Local-energy lower bounds in the Pᵉ sector of charges −1, −1, +3 with masses 6, 1, 2

Particles 1, 2 and 3 have charges −1, −1, +3 and masses 6, 1, 2, and move in continuous space. With ħ = 1,
H = p₁²/12 + p₂²/2 + p₃²/4 − 3/r₁ − 3/r₂ + 1/r₁₂,
where r₁ and r₂ are measured from particle 3 and p₃ = −p₁ − p₂.
The Pᵉ sector has L = 1 and even parity. It has no s orbitals, so its continuum starts at E∞ = −1.6875, the 2p energy of the pair (1, 3), whose reduced mass is 1.5. Bound the bottom E₁ of its spectrum from below without knowing any higher level, with gaps relative to the binding energy B = E∞ − E₁.

Bounds and the final range are rounded outwards (lower ends down, upper ends up). Gaps come from the printed numbers.

Barta's inequality. Every function of the sector with L_z = 1 is A times a function of r₁, r₂, r₁₂, with wⱼ = xⱼ + iyⱼ and A = w₁z₂ − z₁w₂. Take φ = N exp(−S) with N = A, which needn't be normalizable. Writing ψ = φf gives ⟨H⟩ = ∫ |φ|² Σᵢ|∇ᵢf|²/(2mᵢ) + ⟨Hφ/φ⟩, so E₁ is at least the infimum of the local energy Hφ/φ = V + Σᵢ(ΔᵢS − |∇ᵢS|² + 2∇ᵢS·∇ᵢN/N)/(2mᵢ), as the kinetic energy annihilates N. The poles of the potential V cancel if S's slope in each distance is exactly that pair's reduced mass times its attraction, divided by 1 plus the order of N's zero where that pair meets, here 1.5 × 3/2, (2/3) × 3/2 and −(6/7) × 1/2. That gives S₀ = 2.25r₁ + r₂ − (3/7)r₁₂ and, with θᵢ the angle at particle i,
Hφ/φ = −285/112 + (9/56) cos θ₁ + (3/7) cos θ₂ − 1.125 cos θ₃.
This is least on a straight line, since a stationary triangle would need all three cosines' coefficients to share a strict sign. With particle 1, 2 or 3 in the middle it is −381/112, −3.9375 or −93/112, so E₁ ≥ −3.9375. Dropping the repulsion and p₃² gives −7.875, which is worse. From above, 140 Hylleraas terms give E₁ ≤ −2.10687, which sets the scale B ≈ 0.4194.

Cubic corrections. Take S = S₀ + P/(ℓ² + r₁² + r₂²) with ℓ = 3, where the cubic P leaves those slopes unchanged wherever two particles meet. Hφ/φ is concave in P, so the best P solves a convex problem. Its terms were dropped one at a time, always the one least missed on a sample of triangles. The table admits them in the reverse order, and gives the best bound so far:
term added | E₁ ≥ | gap/B
r₁₂² | −3.9375 | 4.4
r₁³ | −3.92 | 4.3
r₂³ | −3.22 | 2.7
r₂(r₁² − r₁₂²) | −2.839 | 1.7
r₁(r₂² − r₁₂²) | −2.813 | 1.7
[r₁r₂(r₁ + r₂ − r₁₂) + r₁₂(r₁² + r₂²)/2] | −2.813 | 1.7
r₁₂³ | −2.48 | 0.89
r₁² | −2.439 | 0.79
r₂² | −2.404 | 0.71
r₁₂(r₁² − r₂²) | −2.399 | 0.70
With all the terms, ℓ = 0.5 gives −2.553, ℓ = 1 gives −2.484, ℓ = 7 gives −2.615 and ℓ = 20 gives −3.29.

Certificates. Clearing denominators turns Hφ/φ − E into a polynomial of degree 11, and its Bernstein coefficients are checked to be nonnegative on boxes of size and shape that cover all triangles, however large. With P's coefficients rounded, which can cost a little,
P = 2r₁₂² − 0.93r₁³ − 0.75r₂³ proves E₁ ≥ −3.22;
P = 2.1r₁₂² − 0.64r₁³ − 0.32r₂³ − 0.32r₂(r₁² − r₁₂²) proves E₁ ≥ −2.854;
P = 1.84r₁² + 0.596r₂² + 2.16r₁₂² − 1.43r₁³ − 0.755r₂³ − 0.499r₁₂³ − 0.55r₁(r₂² − r₁₂²) − 0.761r₂(r₁² − r₁₂²) + 0.738[r₁r₂(r₁ + r₂ − r₁₂) + r₁₂(r₁² + r₂²)/2] proves E₁ ≥ −2.404. On a few triangles, the local energy of S₀ compares as follows with that for the last P, whose three parts use the unrounded slopes:
r₁, r₂, r₁₂ | Hφ/φ for S₀ | S's three slopes | V | terms linear in S | quadratic term | Hφ/φ
1, 2, 3 | −0.83 | 2.21, 0.749, 0.449 | −4.17 | 4.08 | −1.84 | −1.93
1, 5, 6 | −0.83 | 2.28, 0.178, 0.434 | −3.433 | 3.187 | −1.901 | −2.147
2, 1, 1 | −3.94 | 1.65, 0.973, 0.0653 | −3.50 | 4.14 | −2.38 | −1.74
2, 10, 10 | −2.22 | 2.24, 0.110, 0.380 | −1.700 | 1.564 | −1.826 | −1.962
3, 4, 5 | −2.11 | 1.51, 0.466, 0.497 | −1.550 | 0.967 | −1.323 | −1.906
4, 5, 1 | −3.40 | 1.62, 0.626, −0.125 | −0.35 | 0.67 | −1.64 | −1.32
5, 2, 4 | −3.26 | 0.727, 1.13, 0.383 | −1.85 | 2.08 | −1.40 | −1.17
6, 8, 10 | −2.11 | 1.35, 0.554, 0.330 | −0.78 | 0.42 | −1.09 | −1.45

What holds the cubic bound down at ℓ = 3. The dual optimum (uncertified) is a distribution over the triangles where Hφ/φ is least. Each row merges nearby triangles and shows the heaviest:
weight | r₁, r₂, r₁₂
62% | 1.29, 2.51, 2.96
15% | 0.19, 2.01, 1.82 (flat)
10% | 0.864, 0.864, ≈ 0 (flat)
9% | infinitely large, as 1.00 : 1.00 : ≈ 0 (flat)
2% | 1.38, ≈ 0, 1.38 (flat)
2% | infinitely large, as 1.00 : ≈ 0 : 1.00 (flat)
< 1% | all others

Higher degrees. Take S = S₀ + P/(ℓ² + r₁² + r₂²)ⁿ, with P of degree 2n + 1 and ℓ from a coarse scan:
n | coefficients | ℓ | E₁ ≥ | gap/B | seconds
1 | 10 | 3 | −2.399 | 0.70 | 0.5
2 | 40 | 2 | −2.1294 | 0.054 | 8
3 | 98 | 2 | −2.10943 | 0.0061 | 50
So −2.10943 ≤ E₁ ≤ −2.10687. The binding energy lies between 0.41937 and 0.42193.